Rydberg blockade on a king's graph with vacancies (18 atoms), at detuning Δ = 1

18 atoms sit on a square grid of spacing 1 (dots are empty):
  .  1  .  .  2
  3  4  5  6  7
  8  9 10  . 11
 12 13  . 14 15
 16  . 17 18  .
A radius of 1.6 blockades 38 pairs. No such pair may be doubly excited. In units of half the Rabi frequency, H = −Σ σˣᵢ − Δk on the allowed configurations, where k counts excited atoms and Δ = 1. Bound the lowest energy E₀.

Bounds, including those on Hψ/ψ, ⟨k⟩ and the cliques' levels, are rounded outwards (lower ones down, upper ones up). Widths come from the printed bounds.

Keeping the blockade only inside the cliques {1,3,4}, {2,6,7}, {5,10}, {8,9,12,13}, {11,14,15}, {16}, {17,18} enlarges the space, which can only lower the energy. Each clique is then a superatom whose drive grows as √size, with lowest level −(1 + √(1 + 4×4))/2 > −2.562, −(1 + √(1 + 4×3))/2 > −2.303, −(1 + √(1 + 4×2))/2 = −2 and −(1 + √(1 + 4×1))/2 > −1.619, so E₀ ≥ −2.562 − 3×2.303 − 2×2 − 1.619 = −15.09.

Off-diagonal elements are ≤ 0, so E₀ ≥ min Hψ/ψ for any ψ > 0 (Barta). The N(k) configurations with k excitations leave at most F(k) atoms free to be excited. Take ψ = 0.85ᵏ. Then Hψ/ψ (last column) is lowest for an excited set that leaves the most free:
k | N | such a set | its free atoms | F | −k/0.85 − k − 0.85F ≥
0 | 1 | {} | {1…18} | 18 | −15.3
1 | 18 | {2} | {1,3,4,5,8…18} | 15 | −14.93
2 | 115 | {2,11} | {1,3,4,5,8,9,10,12,13,16,17,18} | 12 | −14.56
3 | 327 | {2,11,18} | {1,3,4,5,8,9,10,12,13,16} | 10 | −15.03
4 | 423 | {2,11,16,17} | {1,3,4,5,8,9,10} | 7 | −14.66
5 | 232 | {1,2,8,10,16} | {11,15,17,18} | 4 | −14.29
6 | 57 | {1,2,8,10,11,16} | {17,18} | 2 | −14.76
7 | 4 | {1,2,8,10,11,16,17} | {} | 0 | −15.24
So this ψ gives E₀ ≥ −15.30. From above, ψ = 0.9ᵏ weights the rows by N×0.81ᵏ ≈ 1, 14.6, 75.5, 174, 182, 80.9, 16.1, 0.915. The unrounded weights give ⟨k⟩ ≥ 3.529, so E₀ ≤ −(1 + 2/0.9)⟨k⟩ ≤ −11.37.

Now let ψ be any function of k. Barta gives E₀ ≥ −14.65 if every ratio r(k) = ψ(k+1)/ψ(k) has F(k)r(k) ≤ 14.65 − k − k/r(k−1). Rounding each down:
  r(0) = 14.65/18 → 0.813
  r(1) = (14.65 − 1 − 1/0.813)/15 → 0.827
  r(2) = (14.65 − 2 − 2/0.827)/12 → 0.852
  r(3) = (14.65 − 3 − 3/0.852)/10 → 0.812
  r(4) = (14.65 − 4 − 4/0.812)/7 → 0.817
  r(5) = (14.65 − 5 − 5/0.817)/4 → 0.882
  r(6) = (14.65 − 6 − 6/0.882)/2 → 0.923
and finally 14.65 − 7 − 7/0.923 ≈ 0.066 ≥ 0. This is a tridiagonal eigenproblem with squared off-diagonals (k+1)F(k) = 18, 30, 36, 40, 35, 24, 14. Rayleigh's upper bound replaces F(k) by its mean (k+1)N(k+1)/N(k), giving 18, 2²×115/18 ≈ 25.6, 3²×327/115 ≈ 25.6, 4²×423/327 ≈ 20.7, 5²×232/423 ≈ 13.7, 6²×57/232 ≈ 8.84, 7²×4/57 ≈ 3.44.

Barta's and Rayleigh's bounds, each optimized separately, with parameters counted after symmetry and widths relative to the 5.3201 that driving provably gains below −7:
  ψ(k), from the two tridiagonal eigenvalues (7 parameters): [−14.6433, −11.4769], 60%
  a factor per excited atom (18 parameters, 0.1 s): [−13.9637, −12.2600], 32%
  × a function of k (24 parameters): [−13.5485, −12.2697], 24%
  × a factor per free atom (40 parameters, 0.5 s): [−12.5644, −12.3131], 4.7%
  × pair factors at distance 2 in the blockade graph (78 parameters, 2 s): [−12.4372, −12.3165], 2.3%
  eigenvector (all 1177 configurations): [−12.3202, −12.3201]

Elsewhere ψ(k) gives [−3.89, −3.59] at Δ = −4, [−10.83, −8.58] at Δ = 0, [−19.45, −16.11] at Δ = 2 and [−140.70, −140.17] at Δ = 20. For large Δ the ends approach −7Δ − 14/Δ and −7Δ − 3.44/Δ.